How much do the electrons of Au⁷⁺ repel?

The gold ion Au⁷⁺ has 72 electrons and a fixed nucleus, with H = Σᵢ(−½∇ᵢ² − 79/rᵢ) + W (continuum, nonrelativistic, atomic units), where W sums 1/rᵢⱼ over 2556 pairs. Bound ⟨W⟩ and ⟨Σ1/rᵢ⟩ in an exact ground state, of energy E.

Bounds are rounded outwards (lower ones down, upper ones up). The gap and percentages come from the printed numbers.

The Hartree–Fock determinant [Xe] 4f¹⁴ 5d⁴ ⁵D gives E ≤ −17852. So for any number t, a lower bound L on H + tW gives, in the ground state, t⟨W⟩ ≥ L − E ≥ L + 17852. Smearing the 72 electrons to Gaussians of width s lowers their repulsion, and their difference from a screening charge (charges q shaped like exp(−r²/a²)) has a positive Coulomb energy. Dropping that square gives Onsager's inequality W ≥ Σᵢu(rᵢ) − D, with u(r) = maxₛ[Σq erf(r/√(a² + s²))/r − 1/(√(2π)s)] and D = ΣΣqq′/√(π(a² + a′²)). That leaves independent electrons, whose lowest levels we add up. At t = 0, (q, a) = (3.7, 0.027), (14.7, 0.099), (32.3, 0.31), (20.8, 0.78) gives D ≤ 6768.04 (the unrounded sum of self-energies near 202, 871, 1343, 221 and cross terms near 598, 433, 111, 1646, 439, 903). At a few radii, with one term for each Gaussian and the smeared electron's self-energy last, adding the terms as rounded:

r | best s | u(r) | screened charge 79 − ru
0.01 | 0.014 | 132 + 165 + 117 + 30 − 28 = 416 | 74.8
0.03 | 0.018 | 100 + 160 + 117 + 30 − 22 = 385 | 67.5
0.1 | 0.038 | 36.9 + 120.2 + 112.8 + 29.9 − 10.5 = 289.3 | 50.1
0.3 | 0.090 | 12.3 + 48.9 + 87.3 + 28.5 − 4.4 = 172.6 | 27.2
1 | 0.32 | 3.70 + 14.70 + 32.25 + 18.86 − 1.25 = 68.26 | 10.7
3 | 1.2 | 1.23 + 4.90 + 10.76 + 6.91 − 0.33 = 23.47 | 8.6

Lower bounds on the filled levels of −½∇² − 79/r + u are 1s² −2718.01, 2s² −462.43, 2p⁶ −446.52, 3s² −113.60, 3p⁶ −105.73, 3d¹⁰ −90.64, 4s² −28.45, 4p⁶ −24.96, 4d¹⁰ −18.42, 4f¹⁴ −9.56, 5s² −8.05, 5p⁶ −6.83, 5d⁴ −4.76, so E ≥ −11408.80 − 6768.04 ≥ −18177. That gap, 325 or 1.8% of the upper bound's size, gets divided by t, so t can't be small, while a large t distorts the atom.

The ground state's kinetic energy is |E| (virial theorem), so rescaling it gives the sharper 2|E| − t⟨W⟩ ≤ 2√(|E||L|). As |E| − √(|E||L|) grows with |E| here, 17852 may stand for |E|. The table shows both versions.

t | L | ⟨W⟩, plain | ⟨W⟩, rescaled
−1 | −26462 | ≤ 8610 | ≤ 7766
−0.95 | −25964 | ≤ 8539 | ≤ 7742
−0.7 | −23601 | ≤ 8213 | ≤ 7641
−0.5 | −21866 | ≤ 8028 | ≤ 7622
−0.3 | −20275 | ≤ 8077 | ≤ 7820
−0.2 | −19536 | ≤ 8420 | ≤ 8231
−0.1 | −18836 | ≤ 9840 | ≤ 9709
0.07 | −17743 | ≥ 1557 | ≥ 1559
0.15 | −17281 | ≥ 3806 | ≥ 3837
0.2 | −17011 | ≥ 4205 | ≥ 4255
0.3 | −16527 | ≥ 4416 | ≥ 4501
0.5 | −15727 | ≥ 4250 | ≥ 4384
0.7 | −15066 | ≥ 3980 | ≥ 4148

At t = −0.5, with u and D multiplied by 0.5, (q, a) = (2.8, 0.023), (11.7, 0.077), (34.2, 0.22), (23.1, 0.47) gives 0.5D ≤ 4408.99 (the unrounded sum of self-energies near 68.0, 355, 1060, 226 and cross terms near 230, 244, 77.5, 969, 320, 859) and, per electron, the lower bounds 1s² −2887.57, 2s² −593.78, 2p⁶ −584.76, 3s² −208.64, 3p⁶ −203.65, 3d¹⁰ −194.13, 4s² −96.25, 4p⁶ −93.56, 4d¹⁰ −88.43, 4f¹⁴ −81.31, 5s² −54.40, 5p⁶ −52.98, 5d⁴ −50.34, so H + tW ≥ −17456.28 − 4408.99 ≥ −21866. Hence ⟨W⟩ ≤ 2(17852 − √(17852 × 21866))/(−0.5) ≤ 7622.

At t = 0.3, with u and D multiplied by 1.3, (q, a) = (4.3, 0.03), (15.8, 0.11), (25.8, 0.36), (15.9, 1.1) gives 1.3D ≤ 6432.26 (the unrounded sum of self-energies near 320, 1177, 959, 119 and cross terms near 874, 450, 91.1, 1589, 333, 520) and, per electron, the lower bounds 1s² −2655.02, 2s² −420.87, 2p⁶ −400.96, 3s² −92.01, 3p⁶ −82.94, 3d¹⁰ −65.60, 4s² −17.34, 4p⁶ −13.80, 4d¹⁰ −7.43, 5s² −1.53, 5p⁶ −0.59, 18 at the edge of the continuum −0.01, so H + tW ≥ −10093.76 − 6432.26 ≥ −16527. Hence ⟨W⟩ ≥ 2(17852 − √(17852 × 16527))/0.3 ≥ 4501.

So 4501 ≤ ⟨W⟩ ≤ 7622, around the determinant's 6540. The width is 48% of that value and 9.6 times the energy gap, and rescaling removed 14% of the plain interval. The virial theorem also gives 79⟨Σ1/rᵢ⟩ = ⟨W⟩ + 2|E|, so ⟨Σ1/rᵢ⟩ is between (4501 + 35704)/79 ≥ 508 and (7622 + 36354)/79 ≤ 557. The determinant has 2 × 78.5 + 2 × 18.5 + 6 × 18.5 + 2 × 7.2 + 6 × 7.1 + 10 × 7.0 + 2 × 3.1 + 6 × 3.0 + 10 × 2.9 + 14 × 2.5 + 2 × 1.3 + 6 × 1.2 + 4 × 1.0 ≈ 534, subshell by subshell. The ratio of repulsion to nuclear attraction, ⟨W⟩/(⟨W⟩ + 2|E|), lies between 0.110 and 0.176.